Ising model on the square-octagon lattice, with J₁, J₂, J₃, J₄ and J₆′

The infinite square-octagon lattice consists of the integer points (x, y) with exactly one coordinate divisible by 3, with metric R² = x² + y². Each site has a spin σ = ±1, and H = Σ J σᵢσⱼ, counting each pair once, with couplings labelled by symmetry class.

class | R² | example | pairs per site
1 | 1 | (1,0) to (2,0) | 1/2
2 | 2 | (1,0) to (0,1) | 1
3 | 4 | (−1,0) to (1,0) | 1/2
4 | 5 | (2,0) to (0,1) | 2
6′ | 9 | (0,1) to (3,1) | 1

Bound the ground-state energy per site, E₀, for (J₁, J₂, J₃, J₄, J₆′) = (−3, −3, 2, 1, 2), (5, 1, −1, 1, −1), (−3, 3, 3, 1, −2), (−8, −2, 3, 2, −2) and (5, −4, −1, −5, 1).

With spatial averages C = ⟨σᵢσⱼ⟩, the energy per site is E = (1/2)J₁C₁ + J₂C₂ + (1/2)J₃C₃ + 2J₄C₄ + J₆′C₆′. An inequality that holds in every state of a small cluster can be averaged over all the cluster's symmetry images. That makes it a linear constraint on these moments in any configuration, periodic or not. Below, a, b, c, … are the values on a cluster's sites, in order, and brackets give the classes of their pairs. Each step adds a constraint that the last optimum violates, and minimizes E again. The steps were picked from a wider search, with the final certificate known.

For (−3, −3, 2, 1, 2), E = −(3/2)C₁ − 3C₂ + C₃ + 2C₄ + 2C₆′. Term by term, E ≥ −19/2 at the moments (C₁, C₂, C₃, C₄, C₆′) = (1, 1, −1, −1, −1).
On the triangle a (1,0), b (2,0), c (0,1) [ab in class 1; ac in 2; bc in 4], ⟨(b+c−a)²⟩ = 3 − 2C₁ − 2C₂ + 2C₄ ≥ 1, as the sum is odd, so L₁ = 1 − C₁ − C₂ + C₄ ≥ 0. It was −2 at the last optimum; now linear programming gives E ≥ −13/2 at (−1, 1, −1, −1, −1).
On the triangle a (−1,0), b (1,0), c (0,2) [ab in 3; ac, bc in 4], (a+b+c)² ≥ 1 gives L₂ = 1 + C₃ + 2C₄ ≥ 0. It was −2; now E ≥ −6 at (0, 1, −1, 0, −1).
On (1,0), (0,1), (3,1) [ab in 2; ac in 4; bc in 6′], (b+c−a)² ≥ 1 gives L₃ = 1 − C₂ − C₄ + C₆′ ≥ 0. It was −1; now E ≥ −9/2 at (1, 0, −1, 0, −1).
The certificate is E + 9/2 = (3/2)L₁ + L₂ + (3/2)L₃ + (1/2)(1 + C₆′), in which no term is negative. From above, a search of periodic cells suggests σ = −1 only where x + y ≡ 0 mod 2 (8-site cell). Per cell 4 of 4, 0 of 8, 0 of 4, 16 of 16 and 8 of 8 pairs are antiparallel, and the moments are (−1, 1, 1, −1, −1), so E₀ = −9/2.
Relative to the ordering energy (a uniformly random configuration’s energy minus this one’s), 9/2, the gap went 111%, 44%, 33%, 0, and dropping one constraint reopens it to 67% (L₁), 44% (L₂) or 33% (L₃). The simpler choice of σ = +1 everywhere has moments (1, 1, 1, 1, 1), so the certificate's nonzero terms are L₂ = 4 and 1 + C₆′ = 2, and it lies 4 + (1/2)·2 = 5 above the lower bound.

For (5, 1, −1, 1, −1), E = (5/2)C₁ + C₂ − (1/2)C₃ + 2C₄ − C₆′. With L₁ to L₃, E ≥ −7 at (−1, −1, 1, −1, 1).
On the sites of L₁, (a+b+c)² ≥ 1 gives L₄ = 1 + C₁ + C₂ + C₄ ≥ 0. It was −2; now E ≥ −5 at (−1, 1, 1, −1, 1).
On the sites of L₃, (a−b+c)² ≥ 1 gives L₅ = 1 − C₂ + C₄ − C₆′ ≥ 0. It was −2; now E ≥ −4 at (−1, 0, 1, 0, 1).
The certificate is E + 4 = (3/2)L₄ + (1/2)L₅ + (1 + C₁) + (1/2)(1 − C₃) + (1/2)(1 − C₆′). Take σ = −1 only at (0,−1), (3,−1), (−1,0), (1,0), (0,1), (3,1), (−1,3), (1,3), with periods (6,0), (0,6) (16-site cell). Per cell 8 of 8, 8 of 16, 0 of 8, 16 of 32 and 0 of 16 pairs are antiparallel, which matches the optimum, so E₀ = −4.
Relative to the ordering energy, 4, the gap went 75%, 25%, 0, and dropping one constraint reopens it to 75% (L₄) or 25% (L₅). For general couplings the multipliers are (J₂ + 2J₄)/2 on L₄, (2J₄ − J₂)/2 on L₅, (J₁ − J₂ − 2J₄)/2 on (1 + C₁), −J₃/2 on (1 − C₃) and (J₂ − 2J₄ − 2J₆′)/2 on (1 − C₆′). Varying J₆′ alone, the proof holds for J₆′ ≤ −1/2. Above −1/2 the structure is beaten by σ = −1 only where x + y ≡ 0 mod 2 (8-site cell), with moments (−1, 1, 1, −1, −1).

For (−3, 3, 3, 1, −2), E = −(3/2)C₁ + 3C₂ + (3/2)C₃ + 2C₄ − 2C₆′. With L₁ to L₅, E ≥ −8 at (1, −1, −1, 0, 1).
On the sites of L₁, (a−b+c)² ≥ 1 gives L₆ = 1 − C₁ + C₂ − C₄ ≥ 0. It was −1; now E ≥ −7 at (1, −1, 1, −1, 1).
The certificate is E + 7 = (3/2)L₂ + L₆ + (1/2)(1 − C₁) + 2(1 + C₂) + 2(1 − C₆′). Take σ = −1 only where x ≡ 1, 2 mod 3 (4-site cell). Per cell 0 of 2, 4 of 4, 0 of 2, 8 of 8 and 0 of 4 pairs are antiparallel, which matches the optimum, so E₀ = −7.
Relative to the ordering energy, 7, the gap went 14%, 0, and dropping one constraint reopens it to 43% (L₂) or 14% (L₆). As C₄ = −1 − L₆ + (1 − C₁) + (1 + C₂), and C₄ ≥ −1 always, any configuration within ε of E₀ has −1 ≤ C₄ ≤ −1 + 2ε.

For (−8, −2, 3, 2, −2), E = −4C₁ − 2C₂ + (3/2)C₃ + 4C₄ − 2C₆′. With L₁ to L₆, E ≥ −15/2 at (1, 0, −1, 0, 1).
The certificate is E + 15/2 = 2L₁ + L₂ + 2(1 − C₁) + (1/2)(1 + C₃) + 2(1 − C₆′). Take σ = −1 only at (1,0), (2,0), (0,1), (3,1), (0,2), (3,2), (1,3), (2,3), with periods (6,0), (0,6) (16-site cell). Per cell 0 of 8, 8 of 16, 8 of 8, 16 of 32 and 0 of 16 pairs are antiparallel, which matches the optimum, so E₀ = −15/2.
Relative to the ordering energy, 15/2, dropping one constraint reopens the gap to 27% (L₂). Dropping just L₁ costs nothing. For general couplings the multipliers are −J₂ on L₁, (J₂ + 2J₄)/2 on L₂, (2J₂ − J₁)/2 on (1 − C₁), (J₃ − J₂ − 2J₄)/2 on (1 + C₃) and −J₆′ on (1 − C₆′). Varying J₃ alone, the proof holds for J₃ ≥ 2. Below 2 the structure is beaten by σ = −1 only where x ≡ 1, 2 mod 3 (4-site cell), with moments (1, −1, 1, −1, 1).

For (5, −4, −1, −5, 1), E = (5/2)C₁ − 4C₂ − (1/2)C₃ − 10C₄ + C₆′. With L₁ to L₆, E ≥ −16 at (−1, 1, 1, 1, 1).
On the sites of L₁, (a+b−c)² ≥ 1 gives L₇ = 1 + C₁ − C₂ − C₄ ≥ 0. It was −2; now E ≥ −11 at (1, 1, 1, 1, 1).
The certificate is E + 11 = L₃ + (5/2)L₇ + (1/2)(1 − C₂) + (1/2)(1 − C₃) + (13/2)(1 − C₄). Take σ = +1 everywhere. Per cell 0 of 2, 0 of 4, 0 of 2, 0 of 8 and 0 of 4 pairs are antiparallel, which matches the optimum, so E₀ = −11.
Relative to the ordering energy, 11, the gap went 45%, 0, and dropping one constraint reopens it to 18% (L₃) or 45% (L₇). As C₁ = 1 + L₇ − (1 − C₂) − (1 − C₄), and C₁ ≤ 1 always, any configuration within ε of E₀ has 1 − 2ε ≤ C₁ ≤ 1.

The searches whose results were kept took under 0.01 s, with candidate clusters and inequalities already listed.